Weighted clusters for the SU(3) Heisenberg model on the stacked triangular lattice, J = (1, 0.2)

SU(3) spins, each with three colours, sit on the infinite stacked triangular lattice (identical layers directly above each other). Its 3D cell has one site (A), and A(1,0,0) is A shifted by (1,0,0) cells. Each cell's four bonds form two symmetry classes:
class 1, J₁ = 1: A–A(1,0,0), A–A(0,1,0), A–A(1,−1,0) (in a layer, making sheets)
class 2, J₂ = 0.2: A–A(0,0,1) (between layers, making chains)
H = Σ J Pᵢⱼ counts each bond once. Pᵢⱼ swaps two sites' colours. Bound the ground-state energy per site, e.

Bounds are rounded outwards (lower ones down, upper ones up), and a tiny safety margin can shift even round values. Gaps and percentages come from the printed numbers.

Let p₁, p₂ be the means of ⟨P⟩ over each class. Then e = 3p₁ + 0.2 p₂. The contents of Young diagrams with at most three rows show 6p₁ ≥ −2 on a six-arm star (A, A(1,0,0), A(−1,0,0), A(0,1,0), A(0,−1,0), A(1,−1,0), A(−1,1,0)) and 6p₁ + 2p₂ ≥ −2 on an eight-arm star. Multiplying by 0.4 and 0.1 and summing gives e ≥ −1.0000.

Any state bounds e from above. These repeat a unit along the given cell vectors, perhaps with commuting or disjoint gates on top, so that interval arithmetic can evaluate them on the infinite lattice.
optimized unit | repeated by | e ≤
three unentangled spins | (1,0,1) (1,−1,−1) (0,1,−1) | 10⁻⁶
one 9-site cluster | (2,−1,0) (1,−1,−2) (0,2,−1) | −0.3867
one 9-site cluster joined by three 3-site gates | (2,−1,0) (1,−1,−2) (0,2,−1) | −0.5047

For Anderson's cluster bound, spread one cell's total couplings, 3 for p₁ and 0.2 for p₂, over the matching terms in a cluster, to make an operator W. Averaged over its symmetry copies, ⟨W⟩ = e in the ground state, so e ≥ λ for its lowest eigenvalue λ. The weights can be tuned, and other terms added with weights that cancel over equivalent places, since neither changes that average. These are five of 27 clusters tried with tuned weights, each the best trade-off of bound and simplicity in its size range, except IV, picked as a weaker contrast:
I, a class-2 bond with three of its 14 neighbours: A, A(0,0,1), A(−1,0,0), A(0,−1,0), A(−1,1,0)
II, a class-2 bond with five of its 14 neighbours: A, A(0,0,1), A(−1,0,0), A(0,−1,0), A(−1,1,0), A(0,1,0), A(1,−1,0)
III, A with its eight neighbours: A, A(0,0,1), A(0,0,−1), A(1,0,0), A(−1,0,0), A(0,1,0), A(0,−1,0), A(1,−1,0), A(−1,1,0)
IV, a class-1 triangle with six of its 15 neighbours: A, A(1,0,0), A(0,1,0), A(0,0,1), A(0,0,−1), A(1,0,1), A(1,0,−1), A(0,1,1), A(0,1,−1)
V, a class-1 bond with nine of its twelve neighbours: A, A(1,0,0), A(−1,0,0), A(0,1,0), A(1,−1,0), A(0,−1,0), A(−1,1,0), A(1,1,0), A(2,−1,0), A(0,0,1), A(0,0,−1)

The table has certified lower bounds on e, with the number of free weights in brackets. The gap is from a row's best bound to the best trial state's energy, relative to 1.5714, that state's depth below the infinite-temperature energy 16/15.
cluster | sites | bonds by class | equal weights | tuned weights | added pair terms | added three-site terms | gap | seconds
I | 5 | 5+1 | −1.7662 | −1.6001 (2) | −1.5458 (3) | −1.4760 (5) | 62% | 0.1
II | 7 | 9+1 | −1.3651 | −1.1557 (4) | −1.1462 (8) | −0.9930 (20) | 31% | 0.6
III | 9 | 12+2 | −1.1288 | −0.9712 (1) | none free | −0.9691 (2) | 30% | 0.7
IV | 9 | 9+6 | −2.9378 | −2.9364 (1) | none free | −2.9364 (4) | 155% | 0.6
V | 11 | 16+2 | −1.2776 | −0.9685 (8) | −0.9640 (20) | not run | 29% | 20
On V, tuned weights close 40% of the gap from −1.2776 and added pair terms 0.58%. The 7 sites of II beat the 9 of IV by 1.9434.

Number the sites of III from 1 to 9. Each row's terms share its weight evenly.
for | terms | equal weight | mean in a ground state of that W | tuned weight
p₁ | 1–4, 1–5, 1–6, 1–7, 1–8, 1–9 | 1.5 | −0.322 | 2.98
p₁ | 4–6, 4–8, 5–7, 5–9, 6–9, 7–8 | 1.5 | −0.434 | 0.02
p₂ | 1–2, 1–3 | 0.2 | 0.030 | 0.2
Equal weights let p₁ be −0.434 on 4–6 but −0.322 on the equivalent 1–4. Tuning gives these two terms the weights 0.0033 and 0.50, and both means become −0.331 in a mixture of the tuned W's lowest states. For the Young diagrams [6,2,1], [5,3,1], [4,4,1], [7,1,1], [4,3,2], W's lowest levels are −0.9715, −0.9709, −0.9683, −0.9643, −0.9020, and no other sector goes below the least of them. With these rounded weights, interval Cholesky factorization proves W ≥ −0.9715, so e ≥ −0.9715. The table's −0.9712 comes from a separate certificate, with the weights tuned to seven decimals.

The best lower bound is the table's entry for V with added pair terms, whose certificate isn't printed. So −0.9640 ≤ e ≤ −0.5047, which is 0.5047 to 0.9640 below the unentangled state's 0. Diagonalizing 9 sites with periods (2,−1,−1) (1,1,1) (1,−2,1) gives an uncertified −0.8000.
uncertified mean | optimum of cluster V | best trial state | difference × coefficient in e
p₁ | −0.3284 | −0.1793 | 0.4473
p₂ | 0.1069 | 0.1657 | 0.0118
The last column adds up to 0.4591, which differs from cluster V's gap of 0.4593 owing to rounding.

Retuning cluster III, without added terms, at other values of J₂ gives these bounds, beside its uncertified means:
J₂ | e ≥ | p₁ | p₂
−0.4 | −1.4001 | −0.33 | 1.00
−0.2 | −1.2001 | −0.33 | 1.00
0 | −1.0001 | −0.33 | 0.49
0.4 | −0.9584 | −0.32 | 0.03
0.6 | −0.9601 | −0.31 | −0.04
1 | −1.0001 | −0.26 | −0.21
Used as a trial state at another J₂, the original ground state has energy e + (p₂)(J₂ − 0.2), which can't be below that row's bound. Since e ≤ −0.5047, J₂ = 1 gives p₂ ≥ (−1.0001 + 0.5047)/0.8 ≥ −0.620.